Two strictly correlated electrons in a dot of 12 squares

In the continuous plane, the density ρ is constant on unit squares, listed with their lowest corners: A (0,0) 0.15, B (1,0) 0.1, C (0,1) 0.2, D (1,1) 0.2, E (0,2) 0.4, F (1,2) 0.2, G (2,2) 0.15, H (1,3) 0.2, J (2,3) 0.1, K (1,4) 0.1, L (2,4) 0.1, M (1,5) 0.1. Pairs at distance d repel with w = 1/d. V is the least mean repulsion of any plan, a joint distribution of the 2 positions with density ρ.

Bounds on V are rounded outwards (lower ones down, upper ones up). Gaps come from the printed numbers.

With ∫rρ = (2.6, 5.1) and ∫r²ρ ≈ 21.13, the mean d² of a pair is at most about 2(21.13 − 32.77/2) = 9.49, which would need a fixed centre of mass. As w is falling and convex in d², V ≥ 0.324.

A plan on cell centres becomes a continuous one, with the same distances, when all particles slide together across their cells. This one gives V ≤ 0.417:
probability | cells | d² | repulsion, rounded
0.15 | AF | 5 | 0.447
0.1 | BE | 5 | 0.447
0.15 | CH | 5 | 0.447
0.05 | CJ | 8 | 0.354
0.05 | DH | 4 | 0.500
0.1 | DK | 9 | 0.333
0.05 | DM | 16 | 0.250
0.15 | EG | 4 | 0.500
0.05 | EJ | 5 | 0.447
0.1 | EL | 8 | 0.354
0.05 | FM | 9 | 0.333

For a lower bound, take any plan and round each coordinate up or down at random, independently and without bias, to a mesh of spacing h. That adds a variance of h²/6 on average, so if w″ ≤ κ the repulsion rises by at most κh²/6 for each pair and axis, or κh²/3 in all. Lowering 1/d to (3c² − d²)/(2c³) for d < c makes κ = 2/c³. Whatever the plan, each cell's weight goes equally to its corners, giving node occupations m. So for any potential u on the nodes, the rounded plan costs at least the mesh bound, Σmu + min(repulsion − Σu), minimized over all their configurations. For h = 1 and c = 2.6, with an optimal u rounded:
y = 0, x = 0, 1, 2: m = 0.0375, 0.0625, 0.025; u = 0.08, 0.099, 0.082
y = 1, x = 0, 1, 2: m = 0.0875, 0.1625, 0.075; u = 0.157, 0.217, 0.2
y = 2, x = 0, 1, 2, 3: m = 0.15, 0.25, 0.1375, 0.0375; u = 0.238, 0.314, 0.285, 0.167
y = 3, x = 0, 1, 2, 3: m = 0.1, 0.2, 0.1625, 0.0625; u = 0.221, 0.306, 0.268, 0.15
y = 4, x = 1, 2, 3: m = 0.075, 0.125, 0.05; u = 0.187, 0.17, 0.111
y = 5, x = 1, 2, 3: m = 0.05, 0.075, 0.025; u = 0.091, 0.074, 0.035
y = 6, x = 1, 2: m = 0.025, 0.025; u = 0.007, 0
Rounded down, Σmu is 0.4230 and the minimum is −0.0718, with particles at (2, 0) and (1, 3).

Finer meshes, with upper bounds from sliding plans across cells of side h (the best of which stands for V in gap/V), give
h | nodes | c | mesh bound | κh²/3, rounded up | V ≥ | V ≤ | gap/V | time
1 | 22 | 2.6 | 0.351 | 0.038 | 0.313 | 0.417 | 27% | 0.02 s
1/2 | 67 | 2.5 | 0.366 | 0.011 | 0.355 | 0.387 | 8.4% | 0.03 s
1/3 | 136 | 2.4 | 0.3722 | 0.0054 | 0.3668 | 0.3827 | 4.2% | 0.06 s
1/4 | 229 | 2.3 | 0.3750 | 0.0035 | 0.3715 | 0.3809 | 2.5% | 0.1 s
1/6 | 487 | 2.2 | 0.3772 | 0.0018 | 0.3754 | 0.3797 | 1.1% | 0.5 s
1/8 | 841 | 2.2 | 0.37748 | 0.00098 | 0.37650 | 0.37935 | 0.75% | 1 s

Averages over the finest plan (uncertified):
one electron in | its partner's position | distance
A, around (0.5, 0.5) | (1.5, 2.9) | 2.6
B, around (1.5, 0.5) | (0.9, 2.9) | 2.5
C, around (0.5, 1.5) | (2.0, 3.6) | 2.6
D, around (1.5, 1.5) | (1.1, 4.0) | 2.7
E, around (0.5, 2.5) | (2.3, 2.6) | 2.5
F, around (1.5, 2.5) | (0.7, 2.5) | 2.9
G, around (2.5, 2.5) | (0.2, 2.4) | 2.3
H, around (1.5, 3.5) | (0.9, 1.0) | 2.6
J, around (2.5, 3.5) | (0.4, 1.9) | 2.6
K, around (1.5, 4.5) | (1.3, 1.6) | 2.9
L, around (2.5, 4.5) | (0.8, 2.1) | 3.0
M, around (1.5, 5.5) | (1.3, 2.2) | 3.3